Am³⁷⁺ with a weaker or stronger exclusion principle

The americium ion Am³⁷⁺ has 58 electrons and a fixed nucleus, with H = Σᵢ(−½∇ᵢ² − 95/rᵢ) + W (continuum, nonrelativistic, atomic units), where W sums 1/rᵢⱼ over 1653 pairs. Suppose that the electrons were fermions with g spin states: g = 2 is the real case, and g = 58 has the same lowest energy as bosons. Bound the lowest energy E(g) for g = 1, 2, 5, 6, 12 and 58.

Bounds on energies and on their ratios are rounded outwards (lower ones down, upper ones up). Gaps and percentages come from the printed numbers.

Without W, shell n holds gn² particles at −4512.5/n²:

g | shell populations | Σ 1/(2n²) | E(g) ≥
1 | 1, 4, 9, 16, 25, 3 | 61/24 | −22939
2 | 2, 8, 18, 30 | 63/16 | −35536
5 | 5, 20, 33 | 41/6 | −61671
6 | 6, 24, 28 | 68/9 | −68189
12 | 12, 46 | 47/4 | −106044
58 | 58 | 29 | −261725

Smearing the 58 electrons to Gaussians of width s lowers their repulsion, and their difference from a screening charge (charges q shaped like exp(−r²/a²)) has a positive Coulomb energy. Dropping that square gives Onsager's inequality W ≥ Σᵢu(rᵢ) − D, with u(r) = maxₛ[Σq erf(r/√(a² + s²))/r − 1/(√(2π)s)] and D = ΣΣqq′/√(π(a² + a′²)). That leaves independent electrons, whose lowest levels we add up. This holds for every g, with g(2l + 1) places in each level of −½∇² − 95/r + u.

For g = 1, (q, a) = (2, 0.026), (6.7, 0.077), (16.5, 0.19), (32.4, 0.45) gives D ≤ 4718.64 and, per electron, the lower bounds 1s −4197.13, 2s −859.13, 2p³ −849.14, 3s −288.96, 3p³ −282.84, 3d⁵ −270.79, 4s −119.77, 4p³ −116.20, 4d⁵ −109.22, 4f⁷ −99.22, 5s −59.18, 5p³ −57.19, 5d⁵ −53.35, 5f⁷ −47.92, 5g⁹ −41.15, 6s −34.97, 6p² −33.90, so E(1) ≥ −13110.18 − 4718.64 ≥ −17829. Hartree–Fock for 1s 2s 2p³ 3s 3p³ 3d⁵ 4s 4p³ 4d⁵ 4f⁷ 5s 5p³ 5d⁵ 5f⁷ 5g⁹ 6s 6p² gives E(1) ≤ −17646.

For g = 2, (q, a) = (1.6, 0.015), (6.1, 0.043), (14.9, 0.11), (35, 0.27) gives D ≤ 7514.19 (the unrounded sum of self-energies near 68.1, 345, 805, 1810 and cross terms near 242, 242, 234, 868, 881, 2018) and, per electron, the lower bounds 1s² −4025.78, 2s² −748.04, 2p⁶ −728.06, 3s² −226.69, 3p⁶ −216.57, 3d¹⁰ −197.31, 4s² −90.93, 4p⁶ −86.07, 4d¹⁰ −76.89, 4f¹² −64.15, so E(2) ≥ −19878.88 − 7514.19 ≥ −27394. Hartree–Fock for [Kr] 4d¹⁰ 4f¹² gives E(2) ≤ −27004.

For g = 5, (q, a) = (2.4, 0.01), (4.5, 0.026), (15.4, 0.054), (35.5, 0.16) gives D ≤ 13301.31 and, per electron, the lower bounds 1s⁵ −3692.63, 2s⁵ −581.73, 2p¹⁵ −540.26, 3s⁵ −162.86, 3p¹⁵ −147.72, 3d¹³ −121.05, so E(5) ≥ −34079.45 − 13301.31 ≥ −47381. Hartree–Fock for 1s⁵ 2s⁵ 2p¹⁵ 3s⁵ 3p¹⁵ 3d¹³ gives E(5) ≤ −46511.

For g = 6, (q, a) = (2.5, 0.0095), (4.1, 0.021), (18.8, 0.051), (32, 0.16) gives D ≤ 14523.75 and, per electron, the lower bounds 1s⁶ −3611.42, 2s⁶ −556.13, 2p¹⁸ −509.11, 3s⁶ −159.16, 3p¹⁸ −143.45, 3d⁴ −117.25, so E(6) ≥ −38175.34 − 14523.75 ≥ −52700. Hartree–Fock for 1s⁶ 2s⁶ 2p¹⁸ 3s⁶ 3p¹⁸ 3d⁴ gives E(6) ≤ −51700.

For g = 12, (q, a) = (3.5, 0.008), (7.5, 0.017), (31.6, 0.056), (15.4, 0.099) gives D ≤ 25090.08 and, per electron, the lower bounds 1s¹² −3181.35, 2s¹² −392.37, 2p³⁴ −324.80, so E(12) ≥ −53927.84 − 25090.08 ≥ −79018. Hartree–Fock for 1s¹² 2s¹² 2p³⁴ gives E(12) ≤ −77193.

For g = 58, (q, a) = (1.8, 0.0047), (12.5, 0.0093), (29.9, 0.017), (13.7, 0.032) gives D ≤ 77356.05 (the unrounded sum of self-energies near 275, 6703, 20980, 2340 and cross terms near 2436, 3443, 860, 21764, 5799, 12756) and, per electron, the lower bounds 1s⁵⁸ −1771.81, so E(58) ≥ −102764.98 − 77356.05 ≥ −180122. Hartree–Fock for 1s⁵⁸ gives E(58) ≤ −174118. By hand, 58 copies of exp(−ζr) with ζ = 95 − 5 × 57/16 = 77.1875 give −58ζ²/2 ≤ −172779.

Each gap, split by evaluating the steps in the determinant, against its exchange and self-interaction energy X (uncertified):

g | gap | gap/upper bound's size | smearing loss | dropped square | the rest | X | gap/X
1 | 183 | 1.0% | 68 | 113 | 2 | 321 | 0.57
2 | 390 | 1.4% | 170 | 216 | 4 | 407 | 0.96
5 | 870 | 1.9% | 390 | 474 | 6 | 548 | 1.6
6 | 1000 | 1.9% | 445 | 548 | 7 | 573 | 1.7
12 | 1825 | 2.4% | 786 | 1026 | 13 | 763 | 2.4
58 | 6004 | 3.4% | 2359 | 3599 | 46 | 1350 | 4.4

Thomas–Fermi theory would make E proportional to g^(2/3), which ratios of the bounds can test.

g | (g/2)^(2/3) | E(g)/E(2), certified | that scaling is
1 | 0.630 | 0.644 to 0.661 | too small
5 | 1.842 | 1.697 to 1.755 | too large
6 | 2.080 | 1.887 to 1.952 | too large
12 | 3.302 | 2.817 to 2.927 | too large
58 | 9.439 | 6.356 to 6.671 | too large

So the exclusion principle costs Am³⁷⁺ between 146724 and 153118 hartree.